Boundary terms in a cluster bound for the t–J model on the honeycomb lattice with second-neighbour bonds at n = 3/8

Spin-½ electrons move on an infinite two-dimensional lattice with sites A and B in each cell, and the operators c are projected so that no site is doubly occupied. Each cell's bonds, with the far end's cell offset in brackets, are of two types:
  α (first neighbours): A–B, B–A(1,0), B–A(0,1), with t = 1, J = 1
  β (second neighbours): A–A(1,0), B–B(1,0), A–A(0,1), B–B(0,1), A–A(1,−1), B–B(1,−1), with t = 0.25, J = 0.06
Each site has nine bonds.

  H = Σ_bonds [−t T_ij + J(S_i·S_j − (1/4) n_i n_j)],

with T_ij = Σ_σ (c†_iσ c_jσ + h.c.), n_i = n_i↑ + n_i↓ and S_i the spin at i. There are n = 3/8 electrons per site, or 3/4 per cell, and e is the ground-state energy per site.

Take the cluster A01 B01 A02 B10 A11 B11, with sites numbered 1 to 6 in that order. Sites are named by position, so B10 is site B of cell (1,0). Which equalities between the means of equivalent operators raise its lower bound on e most, starting from equal weights?

Bounds are rounded outwards (lower ones down, upper ones up). Gaps and percentages come from the printed numbers.

Averaging a ground state over the lattice's symmetries keeps its energy and gives equivalent terms equal means. All sites are equivalent. So if a cluster operator h has the same total coefficient, for each type of term, as one cell of H − μ Σ n_i, then 2e − 0.75μ = ⟨h⟩, which is at least the lowest level λ of h over all sectors of particle number and Sᶻ. Each bound has its own best μ, and a cluster's means refer to a mixture of the lowest states of h with the right density. The cluster has the bonds α 12 23 25 45 56, β 13 15 24 26 35 46. Equal weights give
  h = −0.6(T_12 + T_23 + T_25 + T_45 + T_56) − 0.25(T_13 + T_15 + T_24 + T_26 + T_35 + T_46) + 0.6(S_1·S_2 + S_2·S_3 + S_2·S_5 + S_4·S_5 + S_5·S_6) − 0.15(n_1 n_2 + n_2 n_3 + n_2 n_5 + n_4 n_5 + n_5 n_6) + 0.06(S_1·S_3 + S_1·S_5 + S_2·S_4 + S_2·S_6 + S_3·S_5 + S_4·S_6) − 0.015(n_1 n_3 + n_1 n_5 + n_2 n_4 + n_2 n_6 + n_3 n_5 + n_4 n_6) − μ[(1/3)(n_1 + n_2 + n_3 + n_4 + n_5 + n_6)],
and e ≥ −1.4094 at μ ≈ −0.66. The largest sector has 90 states. Some of the means that should agree are (uncertified)
  S_1·S_2 −0.065, S_2·S_5 −0.139;
  n_1 n_2 0.098, n_2 n_5 0.209;
  T_13 0.525, T_15 0.479;
  n_1 n_3 0.049, n_1 n_5 0.119;
  n_1 0.312, n_2 0.501.

Upper bounds come from trial states. Uncorrelated sites, filled at random, have energy −189/3200. A Fermi sea with one fixed spin direction on each site (a net spin of 0.19 per site) gives e ≤ −0.7735. Separate strips holding 13/18 of the bonds, in matrix-product states of bond dimension 120, give e ≤ −0.8817. A gap is the distance from a lower bound to −0.8817, relative to the energy −189/3200 + 0.8817 ≈ 0.8226 gained over the uncorrelated sites.

If operators F and G are equivalent in the lattice, a multiple of F − G may be added to h, and the best one forces ⟨F⟩ = ⟨G⟩. Below, operators are averaged over the permutations generated by (4 6), (1 3) and (1 4)(2 5)(3 6). We write S_ij = ½ c†_i σ c_j + h.c. (σ being the Pauli matrices). For the five types of operator whose means disagree most, among simple ones on up to three orbitals, imposing just the most violated relation gives
  n_2 − n_1, with mean 0.189: e ≥ −1.3648;
  n_2 T_45 − n_1 T_23, with mean 0.143: e ≥ −1.3728;
  n_2 T_46 − n_1 T_35, with mean 0.112: e ≥ −1.3743;
  n_2 n_5 − n_1 n_2, with mean 0.111: e ≥ −1.3853;
  S_1·S_2 − S_2·S_5, with mean 0.074: e ≥ −1.3928.
Each step below makes such trials and keeps the best, reoptimizing all coefficients. An arrow is a translation, and ~ another symmetry.
step | F | G | their sites | ⟨F⟩, ⟨G⟩ before | both after | lower bound | its rise as a share of the starting gap
1 | n_2 | n_1 | B01 ~ A01 | 0.501, 0.312 | 0.375 | −1.3648 | 8.5%
2 | n_2 T_46 | n_1 T_35 | B01 B10 B11 ~ A01 A02 A11 | 0.190, 0.132 | 0.155 | −1.3482 | 3.1%
3 | S_1·S_5 | S_1·S_3 | A01 A11 ~ A01 A02 | −0.046, −0.070 | −0.050 | −1.3448 | 0.6%
4 | S_1·S_23 | S_2·S_45 | A01 B01 A02 ~ B01 B10 A11 | −0.102, −0.120 | −0.109 | −1.3421 | 0.5%
5 | n_2 T_13 | n_2 T_15 | B01 A01 A02 ~ B01 A01 A11 | 0.158, 0.146 | 0.145 | −1.3381 | 0.8%
6 | T_13 | T_15 | A01 A02 ~ A01 A11 | 0.520, 0.500 | 0.505 | −1.3369 | 0.2%
7 | n_1 T_23 | n_2 T_45 | A01 B01 A02 ~ B01 B10 A11 | 0.174, 0.167 | 0.166 | −1.3365 | 0.1%
8 | n_1 n_2 n_3 | n_1 n_2 n_5 | A01 B01 A02 ~ A01 B01 A11 | 0.013, 0.009 | 0.008 | −1.3358 | 0.1%
9 | n_1 n_3 | n_1 n_5 | A01 A02 ~ A01 A11 | 0.101, 0.098 | 0.098 | −1.3358 | 0%

At step 5 the largest mismatch, 0.024 between T_25 and T_12, would have gained 0.0012, against 0.0040 for the one kept. Steps 2, 4, 5, 7 and 8 bring in operators that h did not contain. Rounded to three decimals, the final certificate, at μ = −0.476, adds to h
  1.164(n_2 − n_1) − 0.089(n_2 T_46 − n_1 T_35) + 2.006(S_1·S_5 − S_1·S_3) + 2.12(S_1·S_23 − S_2·S_45) + 0.762(n_2 T_13 − n_2 T_15) + 0.483(T_13 − T_15) + 0.446(n_1 T_23 − n_2 T_45) + 0.272(n_1 n_2 n_3 − n_1 n_2 n_5) + 0.08(n_1 n_3 − n_1 n_5).
With 0, 1, 2, … electrons the lowest levels are about 0.00, −1.38, −2.314, −2.315, −2.315, −2.23, −1.95. The proved minimum gives e ≥ [−2.3149 − 0.476 × 0.75]/2 ≥ −1.3360. A separate certificate, not shown, has less rounded coefficients, and its own minimum over all particle numbers gives −1.3358.

Optimizing the weights of H's terms imposes 7 relations and gives −1.3368. Whole families add to that:
family | more relations | lower bound | share of that gap closed
+ S_k·S_ij | 4 | −1.3357 | 0.2%
+ n_k T_ij | 4 | −1.3365 | 0.1%
+ the families on up to three orbitals together | 13 | −1.3355 | 0.3%
The single families' largest mismatches at the optimized weights are S_1·S_35 −0.086 against S_2·S_46 −0.092; n_1 T_35 0.148 against n_2 T_46 0.142.
The families n_k S_i·S_j and n_k n_i n_j, with five relations in all, gain next to nothing alone and have no row. The last row took 0.5 s from a warm start, and the nine chosen relations reach 99.6% of its gain over their starting point.

The gap 0.4538 of the best bound splits among the terms of H by the difference of their uncertified means:
term | coefficient per site | mean in the bound | in the best trial state | part of the gap
T_ij on α bonds | −1.5 | 0.5444 | 0.4144 | 0.1950
S_i·S_j on α bonds | 1.5 | −0.0616 | −0.0385 | 0.0347
T_ij on β bonds | −0.75 | 0.5038 | 0.2057 | 0.2236
Three smaller terms, not listed, make up 0.0005.

Result: −1.3355 ≤ e ≤ −0.8817, a gap of 55%. The lower bound comes from adding the families on up to three orbitals together, by a separate certificate that is not shown. The best mean-field energy found, −0.7735, is too high by 0.1082 to 0.5620.